SU(2) electrons at fillings 1/2, 4/5 and 5/3 of the lowest Landau level, between two metal gates

Electrons with two degenerate flavours on the infinite plane are confined to the lowest Landau level, with ν particles per flux quantum. Lengths are in magnetic lengths ℓ, and energies in e²/ℓ. Metal planes lie at distance 2 on both sides. The pair potential is v(r) = Σⱼ (−1)ʲ/√(r² + 16j²), summed over all integers j, with transform v̂(k) = 2π tanh(2k)/k. We bound ε, the least interaction energy per particle less the uniform mean field, over all flavour states, in this projected model.

Bounds are rounded outwards: lower ones and their terms down, and upper ones (the trial states' energies) up. Gaps and percentages come from the printed numbers.

The guiding centres Rⱼ have a structure factor s = ⟨|Σⱼ exp(ik·Rⱼ)|²⟩/N ≥ 0, averaged over angles and without the mean density's peak. Write x = k² and [f] = ∫s f exp(−x/2) dx. A particle has on average aₘ = 2ν − 2(−1)ᵐ + [Lₘ] ≥ 0 partners of relative angular momentum m, with Laguerre's Lₘ(x). Swapping a pair's flavours gives −(−1)ᵐ, so the SU(2) generators' structure factor, also nonnegative, has moments [Lₘ]′ = 3 − (3/2)aₘ for even m and −3 + (1/2)aₘ for odd m. Pairs of holes can't be negative in number either, so aₘ ≥ 12 − 12/ν for odd m and 4 − 4/ν for even m. With U = v̂/(4π), ε = ε₀ + [U]/2, where ε₀ = −½∫U exp(−x/2) dx = −0.46526, rounded down. Since s ≥ 0, any W ≤ U has [W] ≤ [U], and any Y ≥ 0 has [Y] ≥ 0. A certificate is a W whose moment the constraints bound from below. Interval arithmetic proves each inequality for all x > 0.

ν = 1/2.
W = 0.342L₀ + 0.031L₁ = 0.373 − 0.031x ≤ U

x | 0.5 | 1 | 2 | 4 | 7 | 10 | 15
U | 0.6282 | 0.4820 | 0.3511 | 0.2498 | 0.1890 | 0.1581 | 0.1291
W | 0.3575 | 0.3420 | 0.3110 | 0.2490 | 0.1560 | 0.0630 | −0.0920

So [W] = 0.622 − 0.746ν + 0.342a₀ + 0.031a₁, and ε ≥ −0.4653 + 0.1245 = −0.3408.

ν = 4/5.
W = 0.219L₀ − 0.0005L₁ − 0.003L₂ = 0.2155 + 0.0065x − 0.003x²/2 ≤ U
Y = 0.002L₀ − 0.001L₁ + 0.002L₂ = 0.003 − 0.003x + 0.002x²/2 ≥ 0

x | 0.5 | 1 | 1.8 | 4 | 6.9 | 10 | 15
U | 0.6282 | 0.4820 | 0.3692 | 0.2498 | 0.1903 | 0.1581 | 0.1291
W | 0.2184 | 0.2205 | 0.2223 | 0.2175 | 0.1889 | 0.1305 | −0.0245
Y | 0.0018 | 0.0010 | 0.0008 | 0.0070 | 0.0299 | 0.0730 | 0.1830

So [W] − [Y]′ = 0.418 − 0.431ν + 0.222a₀, and ε ≥ −0.46526 + 0.03660 = −0.42866.

ν = 5/3.
W = 0.383L₀ + 0.048L₁ = 0.431 − 0.048x ≤ U

x | 0.5 | 1 | 2 | 3 | 4 | 7 | 10 | 15
U | 0.6282 | 0.4820 | 0.3511 | 0.2881 | 0.2498 | 0.1890 | 0.1581 | 0.1291
W | 0.4070 | 0.3830 | 0.3350 | 0.2870 | 0.2390 | 0.0950 | −0.0490 | −0.2890

So [W] ≥ 0.07653 + 0.383(a₀ − 8/5) + 0.048(a₁ − 24/5), and ε ≥ −0.46526 + 0.03826 = −0.42700.

Upper bounds come from Hartree–Fock states with full flavours and one partly filled. Uniform occupation f of a flavour gives its particles fε₀. Each crystal starts as named and is iterated towards self-consistency, which changes its pattern where marked.

State | ν = 1/2 | ν = 4/5 | ν = 5/3
uniform occupation | −0.232 | −0.3722 | −0.4032
stripes | −0.285 (period 3.9) | −0.3869 (period 4.7) | −0.4160 (period 4.1)
triangular Wigner crystal | −0.290 | −0.3918 (of holes) | −0.4194 (of holes)
triangular crystal of 2-particle bubbles | −0.282 | −0.3893 (of holes, relaxed to a honeycomb) | −0.4126 (of holes)

Optimized lower bounds follow, first from the pair constraints up to a given m, and last with one group of them left out.

Constraints | ν = 1/2 | ν = 4/5 | ν = 5/3 | Time
s ≥ 0 alone | −0.466 | −0.4653 | −0.4653 | –
m ≤ 1 | −0.341 | −0.4337 | −0.4269 | 0.03 s
m ≤ 3 | −0.341 | −0.4272 | −0.4249 | 0.05 s
m ≤ 5 | −0.341 | −0.4264 | −0.4249 | 0.07 s
m ≤ 7 | −0.341 | −0.4258 | −0.4249 | 0.09 s
m ≤ 11 | −0.340 | −0.4255 | −0.4249 | 0.2 s
m ≤ 15 | −0.340 | −0.4255 | −0.4249 | 0.2 s
m ≤ 19 | −0.340 | −0.4255 | −0.4249 | 0.2 s
m ≤ 19 without aₘ ≥ 0 | −0.466 | −0.4653 | −0.4249 | –
m ≤ 19 without the flavour channel | −0.340 | −0.4278 | −0.4249 | –
m ≤ 19 without hole pairs | – | – | −0.4653 | –

With gaps relative to the best trial energy:
At ν = 1/2, −0.340 ≤ ε ≤ −0.290 (17%); at maximal polarization, the pair constraints of the one partly filled flavour give ε ≥ −0.337.
At ν = 4/5, −0.4255 ≤ ε ≤ −0.3918 (8.6%); at maximal polarization, the pair constraints of the one partly filled flavour give ε ≥ −0.3938.
At ν = 5/3, −0.4249 ≤ ε ≤ −0.4194 (1.3%); at maximal polarization, the pair constraints of the one partly filled flavour give ε ≥ −0.4247.

The first amplitudes at the relaxations' optima are uncertified, and 0 means under 0.0005.

m | 0 | 1 | 2 | 3 | 4 | 5 | 6 | 7
pseudopotential Vₘ | 0.581 | 0.170 | 0.0846 | 0.0495 | 0.0315 | 0.0212 | 0.0148 | 0.0106
ν = 1/2: aₘ with pair constraints | 0 | 0 | 0.19 | 4.69 | 1.06 | 0 | 0 | 0
in the best trial state | 0 | 1.17 | 0 | 2.58 | 0 | 1.99 | 0 | 1.50
ν = 4/5: aₘ with pair constraints | 0 | 1.45 | 3.24 | 2.08 | 0 | 0.22 | 0 | 6.85
in the best trial state | 0 | 3.00 | 0 | 3.04 | 0 | 3.18 | 0 | 3.34
ν = 5/3: aₘ with pair constraints | 1.60 | 4.80 | 1.60 | 4.80 | 1.70 | 5.87 | 1.62 | 4.80